Weighted clusters for the SU(4) Heisenberg model on a planar tiling (4³; 4⁶), J = (1, 1, 1)

SU(4) spins, each with four colours, sit on an infinite planar tiling with the polygons (4³; 4⁶) around its vertices. Its 2D cell has twelve sites (A1 to A3, B, C1 to C6, D1, D2), and B(1,−1) is B shifted by (1,−1) cells. Each cell's 24 bonds form three symmetry classes:
class 1, J₁ = 1: A1–B, A1–B(1,−1), A2–B, A2–B(0,−1), A3–B, A3–B(1,0) (making a connected net)
class 2, J₂ = 1: A1–C1, A1–C2, A1–C3, A1–C6, A2–C2, A2–C3(−1,0), A2–C4(−1,0), A2–C5, A3–C1(0,1), A3–C4, A3–C5(0,1), A3–C6 (making a connected net)
class 3, J₃ = 1: C1–D1, C2–D1, C3–D2, C4–D2, C5–D1, C6–D2 (making three-arm stars)
H = Σ J Pᵢⱼ counts each bond once. Pᵢⱼ swaps two sites' colours. Bound the ground-state energy per site, e.

Bounds are rounded outwards (lower ones down, upper ones up). Unless stated otherwise, gaps and percentages come from the printed numbers.

Let p₁, p₂, p₃ be the means of ⟨P⟩ over each class. Then e = 0.5 p₁ + p₂ + 0.5 p₃. The contents of Young diagrams with at most four rows show p₃ ≥ −1 on a bond and 2p₁ + 4p₂ ≥ −3 on a six-arm star (A1, B, C1, C2, C3, C6, B(1,−1)). Multiplying by 0.5 and 0.25 and summing gives e ≥ −1.2500.

Any state bounds e from above. These repeat a unit along the given cell vectors, perhaps with commuting or disjoint gates on top, so that interval arithmetic can evaluate them on the infinite lattice.
optimized unit | repeated by | e ≤
twelve unentangled spins | (1,0) (0,1) | 10⁻⁶
one 8-site and one 4-site cluster | (1,0) (0,1) | −0.7161
two 7-site and two 5-site clusters joined by six 2-site gates | (1,0) (1,−2) | −0.7278

For Anderson's cluster bound, spread one cell's total couplings, 6 for p₁, 12 for p₂ and 6 for p₃, over the matching terms in a cluster, to make an operator W. Averaged over its symmetry copies, ⟨W⟩ = 12e in the ground state, so e ≥ λ/12 for its lowest eigenvalue λ. The weights can be tuned, and other terms added with weights that cancel over equivalent places, since neither changes that average. These are four of 26 clusters tried with tuned weights, each the best trade-off of bound and simplicity in its size range, except III, picked as a weaker contrast:
I, a class-2 bond with four of its seven neighbours: A1, C1, C2, D1, C3, B(1,−1)
II, a square with four of its seven neighbours: A1, C1, D1, C2, C3, C6, B, B(1,−1)
III, a hexagon with two of its twelve neighbours: A1, B, A2, C5, D1, C1, C6, C4(−1,0)
IV, a square with six of its seven neighbours: A1, C1, D1, C2, A2, A3(0,−1), B, B(1,−1), C3, C6

The table has certified lower bounds on e, with the number of free weights in brackets. The gap is from a row's best bound to the best trial state's energy, relative to 1.2278, that state's depth below the infinite-temperature energy 0.5.
cluster | sites | bonds by class | equal weights | tuned weights | added pair terms | added three-site terms | gap | seconds
I | 6 | 1+3+2 | −1.4559 | −1.4490 (3) | −1.3996 (4) | −1.3986 (6) | 55% | 0.3
II | 8 | 2+4+2 | −1.2132 | −1.1981 (1) | −1.1658 (4) | −1.1654 (11) | 36% | 0.9
III | 8 | 2+4+2 | −1.6410 | −1.5910 (1) | none free | none free | 70% | 0.5
IV | 10 | 4+6+2 | −1.2787 | −1.1597 (3) | −1.1344 (8) | not run | 33% | 6
On IV, tuned weights close 22% of the gap from −1.2787 and added pair terms 4.6%. The 6 sites of I beat the 8 of III by 0.1924.

Number the sites of IV from 1 to 10. Each row's terms share its weight evenly.
for | terms | equal weight | mean in a ground state of that W | tuned weight
p₁ | 1–7, 1–8 | 3 | −0.336 | 4.7
p₁ | 5–7, 6–8 | 3 | −0.688 | 1.3
p₂ | 1–2, 1–4 | 4 | −0.083 | 6.3
p₂ | 1–9, 1–10 | 4 | −0.941 | 3.8
p₂ | 2–6, 4–5 | 4 | −0.703 | 1.9
p₃ | 2–3, 3–4 | 6 | −0.895 | 6
Equal weights let p₂ be −0.941 on 1–9 but −0.083 on the equivalent 1–2. Tuning gives these two terms the weights 1.9 and 3.2, and both means become −0.425 in a mixture of the tuned W's lowest states. For the Young diagrams [3,3,2,2], [4,2,2,2], [3,3,3,1], [4,3,2,1], [5,2,2,1], W's lowest levels are −13.9219, −13.9101, −13.6689, −13.6629, −13.6140, and no other sector goes below the least of them. With these rounded weights, interval Cholesky factorization proves W ≥ −13.9220, so e ≥ −1.1602. The table's −1.1597 comes from a separate certificate, with the weights tuned to seven decimals.

That optimum still tells apart operators that the lattice makes equivalent. Added terms equalize the sets (a), (b) and (c) in turn, each the best of up to four tried, using three of the five further free weights.
set | added terms | mean just before its turn | weight
(a) | P on 2–8, 4–7 | 0.329 | 0.38
(a) | P on 7–10, 8–9 | −0.231 | −0.38
(b) | P on 2–7, 4–8 | 0.388 | 0.42
(b) | P on 7–9, 8–10 | −0.409 | −0.42
(c) | P on 1–3 | −0.098 | 0.54
(c) | P on 3–5, 3–6 | −0.286 | −0.54
The six earlier weights are now 5.28, 0.72, 5.67, 4.54, 1.79, 6. With this rounding, W ≥ −13.6594, so e ≥ −1.1383, a gain of 0.0219. With unrounded weights, the three steps bring 35%, 46% and 19% of the gain. The table's −1.1344 comes from a separate certificate, with all eight free weights tuned to seven decimals.

The best lower bound is the table's entry for IV with added pair terms, whose certificate isn't printed. So −1.1344 ≤ e ≤ −0.7278, which is 0.7278 to 1.1344 below the unentangled state's 0.
uncertified mean | optimum of cluster IV | best trial state | difference × coefficient in e
p₁ | −0.5070 | −0.1036 | 0.2017
p₂ | −0.4180 | −0.2998 | 0.1182
p₃ | −0.9257 | −0.7526 | 0.0866
The last column adds up to 0.4065, which differs from cluster IV's gap of 0.4066 owing to rounding.

Retuning cluster II, without added terms, at other values of J₃ gives these bounds, beside its uncertified means:
J₃ | e ≥ | p₁ | p₂ | p₃
0.25 | −0.8542 | −0.76 | −0.36 | −0.86
0.5 | −0.9650 | −0.75 | −0.36 | −0.91
0.75 | −1.0802 | −0.74 | −0.36 | −0.93
1.25 | −1.3179 | −0.73 | −0.35 | −0.96
1.5 | −1.4389 | −0.72 | −0.35 | −0.97
2 | −1.6833 | −0.72 | −0.34 | −0.98
Used as a trial state at another J₃, the original ground state has energy e + (0.5 p₃)(J₃ − 1), which can't be below that row's bound. Since e ≤ −0.7278, J₃ = 0.25 gives p₃ ≤ (−0.8542 + 0.7278)/(−0.375) ≤ 0.338.